Weighted cluster bounds for the pair-hopping model on the zigzag ladder at n = 1/2

Spin-½ electrons move on an infinite one-dimensional lattice. The bonds are of two types:
  α (first neighbours): j–(j+1), with t = 1, W = −2
  β (second neighbours): j–(j+2), with t = 0.5, W = −0.5
Each site has four bonds.

  H = Σ_bonds [−t T_ij − W P_ij] + Σ_sites U d_i,

with T_ij = Σ_σ (c†_iσ c_jσ + h.c.), n_i = n_i↑ + n_i↓, d_i = n_i↑ n_i↓ and P_ij = c†_i↑ c†_i↓ c_j↓ c_j↑ + h.c. Here U = 2. There are n = 1/2 electrons per site, and e is the ground-state energy per site. How well do clusters of 2 to 8 sites bound e from below?

Bounds are rounded outwards (lower ones down, upper ones up), and levels are rounded down unless marked “about”; a tiny safety margin can shift even round values. Unless stated otherwise, gaps and percentages come from the printed numbers.

Single bonds. Sharing each site's terms equally among its bonds writes H − μ Σ n_i, with μ = −2, as a sum of two-site operators h.
  α, 1 per cell: h = −T_12 + 2 P_12 + 0.5(d_1 + d_2) + 0.5(n_1 + n_2). Its covalent and even ionic singlets form [[1, −2], [−2, 3.5]]. With N = 0 to 4 electrons the lowest levels are 0, −0.5, −0.5, 1 and 3.
  β, 1 per cell: h = −0.5 T_12 + 0.5 P_12 + 0.5(d_1 + d_2) + 0.5(n_1 + n_2). Its covalent and even ionic singlets form [[1, −1], [−1, 2]]. The levels are 0, 0, 1.5 − 0.5√5 ≥ 0.3819, 1.5 and 3.
A cell has ⟨Σ n_i⟩ = 0.5, so e ≥ −0.5 + 0 − 2 × 0.5 = −1.5000.

Upper bounds come from trial states. Uncorrelated sites, filled at random so as to minimize just the on-site terms, have energy 0. A Hartree–Fock state in a quadrupled cell (local spins up to 0.17, hardly any net spin) gives e ≤ −0.8813. Matrix-product states of bond dimension 16, 40 and 100 give e ≤ −1.0081, −1.0124 and −1.0132. A gap is the distance from a lower bound to −1.0132, relative to the energy 1.0132 gained over the uncorrelated sites.

Anderson's clusters. Averaging a ground state over the lattice's symmetries keeps its energy and gives equivalent terms equal means. So if a cluster operator h has the same total coefficient, for each type of term, as one cell of H − μ Σ n_i, then e − 0.5μ = ⟨h⟩, which is at least the lowest level λ of h over all sectors of particle number and Sᶻ. Each bound has its own best μ, and a cluster's means refer to a mixture of the lowest states of h with the right density. The table gives the lower bound on e when each total is shared equally, and when the shares are optimized.
row | sites | shape | bonds | largest sector | equal weights | optimized | gap | seconds
(a) | 0 1 2 | triangle | 2α 1β | 9 | −1.2639 | −1.2596 | 24% | <0.1
(b) | 0 1 2 3 | two triangles | 3α 2β | 36 | −1.2740 | −1.2501 | 23% | <0.1
(c) | 0 1 2 3 4 | three triangles | 4α 3β | 100 | −1.1242 | −1.1118 | 9.7% | 0.1
(d) | 0 1 2 3 4 5 | four triangles | 5α 4β | 400 | −1.1034 | −1.0782 | 6.4% | 0.5
(e) | 0 1 2 3 4 5 6 | five triangles | 6α 5β | 1225 | −1.0902 | −1.0639 | 5.0% | 1
(f) | 0 1 2 3 4 5 6 7 | six triangles | 7α 6β | 4900 | −1.1040 | −1.0631 | 4.9% | 8
With equal weights (b) and (f) each lose to some smaller cluster. Optimized, (d) with 6 sites beats every equal-weight row.

Number the sites as listed, from 1. Row (a) has bonds α 12 23, β 13. Its optimized weights, at μ = −1.56, round to
  h = −(T_12 + T_23)/2 − 0.5 T_13 + 2(P_12 + P_23)/2 + 0.5 P_13 + 1.67(d_1 + d_3)/2 + 0.33 d_2 + 1.04(n_1 + n_3)/2 + 0.52 n_2.
With 0, 1, 2, … electrons the lowest levels are about 0.00, −0.480, −0.479, 0.37, 1.44, 3.26, 5.12. The proved minimum gives e ≥ −0.4801 − 1.56 × 0.5 = −1.2601. A separate certificate, not shown, has less rounded coefficients, and its own minimum over all particle numbers gives −1.2596.

Row (c) has bonds α 12 23 34 45, β 13 24 35. Its optimized weights, at μ = −0.457, round to
  h = −0.235(T_12 + T_45)/2 − 0.765(T_23 + T_34)/2 − 0.465(T_13 + T_35)/2 − 0.035 T_24 + 0.751(P_12 + P_45)/2 + 1.249(P_23 + P_34)/2 + 0.474(P_13 + P_35)/2 + 0.026 P_24 + 0.295(d_1 + d_5)/2 + 0.376(d_2 + d_4)/2 + 1.329 d_3 + 0.021(n_1 + n_5)/2 + 0.104(n_2 + n_4)/2 + 0.332 n_3.
The levels are about 0.00, −0.55, −0.883, −0.883, −0.883, −0.80, −0.60, −0.31, −0.01, 1.03, 2.91. The proved minimum gives e ≥ −0.8835 − 0.457 × 0.5 = −1.1120. A separate certificate with less rounded coefficients gives −1.1118.

Row (d) has bonds α 12 23 34 45 56, β 13 24 35 46. Its optimized weights, at μ = −0.71, round to
  h = −0.06(T_12 + T_56)/2 − 0.46(T_23 + T_45)/2 − 0.48 T_34 − 0.33(T_13 + T_46)/2 − 0.17(T_24 + T_35)/2 + 0.19(P_12 + P_56)/2 + 1.01(P_23 + P_45)/2 + 0.8 P_34 + 0.5(P_13 + P_46)/2 − 0.02(d_1 + d_6)/2 + 0.34(d_2 + d_5)/2 + 1.68(d_3 + d_4)/2 + 0.09(n_1 + n_6)/2 + 0.06(n_2 + n_5)/2 + 0.56(n_3 + n_4)/2.
The levels are about 0.00, −0.47, −0.723, −0.723, −0.723, −0.67, −0.62, −0.53, −0.42, −0.02, 0.62, 1.79, 3.42. The proved minimum gives e ≥ −0.7233 − 0.71 × 0.5 = −1.0783. A separate certificate with less rounded coefficients gives −1.0782.

Row (e) has bonds α 12 23 34 45 56 67, β 13 24 35 46 57. In its certificate, at μ = −0.78, h is the sum over rows of the coefficient times the average of the operators.
operators | equal share | mean at equal shares (uncertified) | optimized coefficient, rounded
T_ij on α bonds, total −1:
  T_12, T_67 | 1/3 | 0.88 | −0.12
  T_23, T_56 | 1/3 | 0.96 | −0.34
  T_34, T_45 | 1/3 | 0.82 | −0.54
T_ij on β bonds, total −0.5:
  T_13, T_57 | 2/5 | 0.78 | −0.16
  T_24, T_46 | 2/5 | 0.62 | −0.2
  T_35 | 1/5 | 0.48 | −0.14
d_i, total 2:
  d_1, d_7 | 2/7 | 0.01 | 0.19
  d_2, d_6 | 2/7 | 0.03 | 0.38
  d_3, d_5 | 2/7 | 0.03 | 0.94
  d_4 | 1/7 | 0.02 | 0.49
P_ij on α bonds, total 2:
  P_12, P_67 | 1/3 | 0.03 | 0.23
  P_23, P_56 | 1/3 | 0.05 | 0.7
  P_34, P_45 | 1/3 | 0.03 | 1.07
P_ij on β bonds, total 0.5:
  P_13, P_57 | 2/5 | 0.02 | 0.19
  P_24, P_46 | 2/5 | 0.01 | 0.19
  P_35 | 1/5 | 0.01 | 0.12
n_i, total 0.78:
  n_1, n_7 | 2/7 | 0.42 | 0.07
  n_2, n_6 | 2/7 | 0.55 | 0.16
  n_3, n_5 | 2/7 | 0.55 | 0.35
  n_4 | 1/7 | 0.48 | 0.2
The levels are about 0.00, −0.40, −0.638, −0.673, −0.675, −0.60, −0.49, −0.33, −0.13, 0.14, 0.48, 1.05, 1.66, 2.57, 3.56. The proved minimum gives e ≥ −0.6748 − 0.78 × 0.5 = −1.0648. A separate certificate with less rounded coefficients gives −1.0639. Equal weights let ⟨T_13⟩ exceed ⟨T_35⟩ by 0.30, and the optimum brings both to about 0.65.

Reweighting (e) gains 0.0263, or 34% of its gap at equal weights. By the unrounded bounds of separate runs, reweighting only T_ij gives 38% of that gain, only n_i gives 22%, only d_i gives 21% and only P_ij gives 17%. Reweighting all but T_ij gives 40%, all but n_i gives 76%, all but d_i gives 95% and all but P_ij gives 90%.

The gap 0.0507 of (e) splits among the terms of H by the difference of their uncertified means:
term | coefficient per site | mean in the bound | in the best trial state | part of the gap
T_ij on α bonds | −1 | 0.8571 | 0.8352 | 0.022
T_ij on β bonds | −0.5 | 0.6485 | 0.5812 | 0.034
d_i | 2 | 0.0208 | 0.0213 | 0.001
P_ij on α bonds | 2 | 0.0339 | 0.0321 | −0.004
P_ij on β bonds | 0.5 | 0.0161 | 0.0115 | −0.002

Result: −1.0631 ≤ e ≤ −1.0132, a gap of 4.9%. The lower bound comes from row (f), by a separate certificate that is not shown. The best mean-field energy found, −0.8813, is too high by 0.1319 to 0.1818.